Ground-state energy of soft matter in 4 dimensions with the contact repulsion max(0, 1 − r/1.7)³

Identical classical particles lie in 4 dimensions at mean density 1, with the pair energy v(r) = max(0, 1 − r/1.7)³. They may coincide. Bound e₀, the infimum of the energy per particle e over all periodic configurations, with any cell and any number of particles in it.

Bounds are rounded outwards (lower ones down, upper ones up). Unless stated otherwise, gaps come from the printed bounds.

Poisson summation gives, for any smooth and rapidly falling radial h,
e = [ĥ(0) − h(0)]/2 + ½ Σ n (v − h)(r) + ½ Σ m ĥ(k),
where n is the mean number of partners at distance r, m ≥ 0 is the Bragg intensity at |k| > 0 (1 for each reciprocal vector of a lattice), and transforms use exp(−2πik·x). The first term is Cohn and Kumar's bound if h ≤ v and ĥ ≥ 0. Numerically v̂(0) = 1.1776, and v̂ stays above −10⁻⁵ up to k = 4.

The best trial crystal from a wider scan, and four of its rivals, with each pair on a site costing v(0) = 1. Both v and e use the unrounded r, and e covers all shells, with the tail bounded.
crystal | per site | first three r (n) on other sites | v(r) | e, at most
A₄* | 1 | 1.094 (10), 1.34 (20), 1.729 (20) | 0.0454, 0.00953, 0 | 0.32209
D₄ | 1 | 1.189 (24), 1.682 (24), 2.06 (96) | 0.0271, 1.23×10⁻⁶, 0 | 0.32553
A₄ | 1 | 1.156 (20), 1.636 (30), 2.003 (60) | 0.0327, 5.45×10⁻⁵, 0 | 0.3277
D₄ | 2 | 1.414 (48), 2 (48), 2.449 (192) | 0.00475, 0, 0 | 0.615
A₄* | 2 | 1.301 (20), 1.593 (40), 2.057 (40) | 0.0130, 0.000249, 0 | 0.635

A certificate of degree 3. With x = 0.8πr² and y = πk²/0.8, the transform takes x, x², x³ times e⁻ˣ to 2 − y, 6 − 6y + y², 24 − 36y + 12y² − y³ times 0.8^(−2) e⁻ʸ. So
h = (0.4821 + 0.09841x + 0.05211x² − 0.01244x³) e⁻ˣ has
ĥ = 0.8^(−2) (0.69302 + 0.03677y − 0.09717y² + 0.01244y³) e⁻ʸ.
Interval arithmetic proves h ≤ v and ĥ ≥ 0. It's nearly tight at r = 1 (v = 0.06981, h = 0.06975), r = 1.46 (v = 0.002814, h = 0.002791) and k = 1.13 (ĥ = 2.7×10⁻⁵). With ĥ(0) = 1.0828 it gives e₀ ≥ 0.300.

Higher degrees, verified in the same way, with the best of five widths. Gaps are relative to the correlation energy, 0.2667, by which the upper bound undercuts the 0.5888 of uncorrelated particles. The shells (uncertified) are the first with a weight over 0.001 in the relaxed optimum, the cheapest n, m ≥ 0 that obey Poisson's formula to that degree. No configuration need have them.
degree | x/πr² | r (n) | k (m) | lower bound | gap | seconds (for that width)
3 | 0.8 | 1.003 (7), 1.464 (45.1) | 1.126 (18.8) | 0.3013 | 7.8% | 0.04
7 | 0.8 | 1.053 (9.53), 1.457 (35.2), 2.147 (146) | 1.112 (16), 1.659 (54.3) | 0.31402 | 3.0% | 0.06
15 | 0.8 | 1.054 (9.58), 1.452 (33.9), 2.09 (110) | 1.109 (15.5), 1.626 (46.6) | 0.31558 | 2.4% | 0.1
27 | 1 | 1.054 (9.59), 1.452 (33.7), 2.082 (105) | 1.108 (15.5), 1.624 (46.1) | 0.31570 | 2.4% | 0.1
41 | 1.5 | 1.054 (9.6), 1.452 (33.7), 2.083 (105) | 1.108 (15.5), 1.624 (46) | 0.31571 | 2.4% | 0.2
So 0.31571 ≤ e₀ ≤ 0.32209.

The gap, from unrounded values, shell by shell in the best trial state:
shell | n or m | share of gap
r = 1.094 | 10 | 1.5%
r = 1.34 | 20 | 9.6%
r = 1.729 | 20 | 49.6%
k = 1.156 | 20 | 24.9%
k = 1.636 | 30 | 0.2%
k = 2.003 | 60 | 10.9%
Farther shells supply 3.3%.

The last h also proves e₀ ≥ 0.552365ρ − 0.236655 at every density ρ.